Handy–Bessis bounds for a linear rotor in the potential 2 cos θ − 10 cos²θ, with M = 1

A linear rigid rotor at an angle θ to a field has H = J² + V, with V = 2 cos θ − 10 cos²θ, in units of its rotational constant. Its angular momentum about the field is M = 1, and J is not truncated. Bound the lowest level of this sector, E₀.

Bounds, including derived ones, are rounded outwards (lower ones down, upper ones up). Widths and widening factors come from the printed numbers, and keep two significant digits.

Let z = cos θ, with a prime for d/dz. The lowest state has no node, so μₜ = ∫zᵗ Gψ dz, with G = (1 − z²)^(1/2), are the moments of a positive measure. For a test function Gh, (H − E)Gh = GR with
  R = (z² − 1)h″ + 4zh′ + (−10z² + 2z + 2 − E)h.
At E = E₀, ∫GRψ dz = 0. Taking h = zᵗ gives
  −10μₜ₊₂ + 2μₜ₊₁ + [(t + 1)(t + 2) − E]μₜ − t(t − 1)μₜ₋₂ = 0
With μ₀ = 1, in terms of E and μ₁,
  μ₂ = 0.2 − 0.1E + 0.2μ₁
  μ₃ = 0.04 − 0.02E + 0.64μ₁ − 0.1Eμ₁
  μ₄ = 0.048 − 0.144E + 0.01E² + 0.368μ₁ − 0.04Eμ₁
  μ₅ = (224 − 182E + 10E² + 1884μ₁ − 680Eμ₁ + 25E²μ₁)/2500
  μ₆ = (−1952 − 8284E + 1130E² − 25E³ + 25368μ₁ − 5280Eμ₁ + 150E²μ₁)/25000

Their Hankel matrix must be positive, also when weighted by 1 − z². For instance,
  μ₂ − μ₁² = 0.2 − 0.1E + 0.2μ₁ − μ₁² ≥ 0
  μ₂μ₄ − μ₃² = 0.008 − 0.032E + 0.016E² − 0.001E³ + 0.032μ₁ − 0.04Eμ₁ + 0.002E²μ₁ − 0.336μ₁² + 0.12Eμ₁² − 0.01E²μ₁² ≥ 0
Where that fails, some h has R > 0, which the integral above forbids at E₀. At E = −1.7,
  h = z⁴ − z³ + 1.2z² − 0.7z + 0.9
  h′ = 4z³ − 3z² + 2.4z − 0.7
  h″ = 12z² − 6z + 2.4
  R = −10z⁶ + 12z⁵ + 17.7z⁴ − 12.3z³ − 5.96z² + 2.41z + 0.93
R is positive for −1 < z < 1, with minimum 0.067 at z ≈ −0.359. As h > 0 too, the local energy E + R/h exceeds E, and E₀ > −1.7 (Barta).
At E = −1.18,
  h = z⁶ − 1.4z⁵ + 2.7z⁴ − 3.7z³ + 6.5z² − 4.24z + 4.1
  h′ = 6z⁵ − 7z⁴ + 10.8z³ − 11.1z² + 13z − 4.24
  h″ = 30z⁴ − 28z³ + 32.4z² − 22.2z + 13
  R = −10z⁸ + 16z⁷ + 27.38z⁶ − 18.052z⁵ − 18.214z⁴ + 5.034z³ + 3.79z² − 0.0432z + 0.038
R is positive for −1 < z < 1, with minimum 0.038 at z ≈ 0.00564. Also h > 0, so E₀ > −1.18.
At E = 0.6,
  h = −z² + 0.6z − 1
  h′ = −2z + 0.6
  h″ = −2
  R = 10z⁴ − 8z³ − 0.2z² + 1.24z + 0.6
R is positive for −1 < z < 1, with minimum 0.42 at z ≈ −0.203. Here h < 0, so the local energy E + R/h is below E, and E₀ < 0.6.
At E = −1.12,
  h = −z⁶ + 2z⁵ − 3.7z⁴ + 5z³ − 8.5z² + 5.85z − 5.38
  h′ = −6z⁵ + 10z⁴ − 14.8z³ + 15z² − 17z + 5.85
  h″ = −30z⁴ + 40z³ − 44.4z² + 30z − 17
  R = 10z⁸ − 22z⁷ − 16.12z⁶ + 28.84z⁵ + 9.856z⁴ − 9.9z³ − 1.62z² + 0.892z + 0.2144
R is positive for −1 < z < 1, with minimum 0.051 at z ≈ −0.233. Here h < 0, so the local energy E + R/h is below E, and E₀ < −1.12.
The table has the best bounds found as more moments are used, each with an exactly checked h. Diagonalization guides the search for E. The interval's width is relative to the first excitation energy in this sector, E₁ − E₀ ≈ 2.91.

moments up to | matrix size | E₀ | width | seconds
z² | 2 | [−10.1, 2.2] | 4.2 | 0.03
z⁴ | 3 | [−3.8, 0.1] | 1.3 | 0.03
z⁶ | 4 | [−1.55, −0.86] | 0.24 | 0.04
z⁸ | 5 | [−1.173, −1.129] | 0.015 | 0.03
z¹⁰ | 6 | [−1.1497, −1.1481] | 5.5×10⁻⁴ | 0.03
z¹² | 7 | [−1.148864, −1.148828] | 1.2×10⁻⁵ | 0.03
z¹⁴ | 8 | [−1.14884553, −1.14884494] | 2.0×10⁻⁷ | 0.04

With moments up to z⁸: leaving out the matrix weighted by 1 − z² widens the interval to [−123.6, −1.119], by a factor of 2800.

E₀ is concave in the coefficient of z² in V, with slope ⟨z²⟩. The same method gives E₀ ≥ −1.3055647 at −10.4 and E₀ ≥ −0.9953722 at −9.6. The chords to E₀ ≤ −1.14884494 at −10 put ⟨z²⟩ in [0.3836, 0.3918], and diagonalization gives 0.3877.

Perturbation theory about the free rotor multiplies its lowest state by 1 + h₁ + h₂ + …, with
  h₁ = −0.5z + z²
  h₂ = (−210z + 207z² − 245z³ + 225z⁴)/630
Its partial sums, of the terms as rounded, compare with the best bounds on E₀ as follows.

order | energy term | sum | (sum − nearer bound)/(E₁ − E₀)
0 and 1 | 0 | 0 | 0.39
2 | −23/35 ≈ −0.65714 | −0.65714 | 0.17
3 | −172/525 ≈ −0.32762 | −0.98476 | 0.056
4 | ≈ −0.16562 | −1.15038 | −5.3×10⁻⁴
5 | ≈ −0.06442 | −1.21480 | −0.023
6 | ≈ −0.00254 | −1.21734 | −0.024

Let E* be the lowest level for M = 2. With test functions (1 − z²) h,
  R = (z² − 1)h″ + 6zh′ + (−10z² + 2z + 6 − E)h
  −10μₜ₊₂ + 2μₜ₊₁ + [(t + 2)(t + 3) − E]μₜ − t(t − 1)μₜ₋₂ = 0
  μ₂ = 0.6 − 0.1E + 0.2μ₁
  μ₃ = 0.12 − 0.02E + 1.24μ₁ − 0.1Eμ₁
  μ₄ = 1.024 − 0.264E + 0.01E² + 0.648μ₁ − 0.04Eμ₁
At E = 3.9,
  h = z⁴ − z³ + 2z² − 1.1z + 2.1
  h′ = 4z³ − 3z² + 4z − 1.1
  h″ = 12z² − 6z + 4
  R = −10z⁶ + 12z⁵ + 16.1z⁴ − 11.1z³ − 3z² + 1.29z + 0.41
R is positive for −1 < z < 1, with minimum 0.12 at z ≈ −0.250. Also h > 0, so E* > 3.9.
At E = 4.25,
  h = −z⁴ + 1.3z³ − 3z² + 1.7z − 3.3
  h′ = −4z³ + 3.9z² − 6z + 1.7
  h″ = −12z² + 7.8z − 6
  R = 10z⁶ − 15z⁵ − 5.15z⁴ + 10.475z³ + 1.15z² − 1.225z + 0.225
R is positive for −1 < z < 1, with minimum 0.059 at z ≈ −0.569. Here h < 0, so the local energy E + R/h is below E, and E* < 4.25.
Moments up to z¹⁴ put E* in [4.14988643, 4.14988652], and E* − E₀ in [5.29873137, 5.29873205].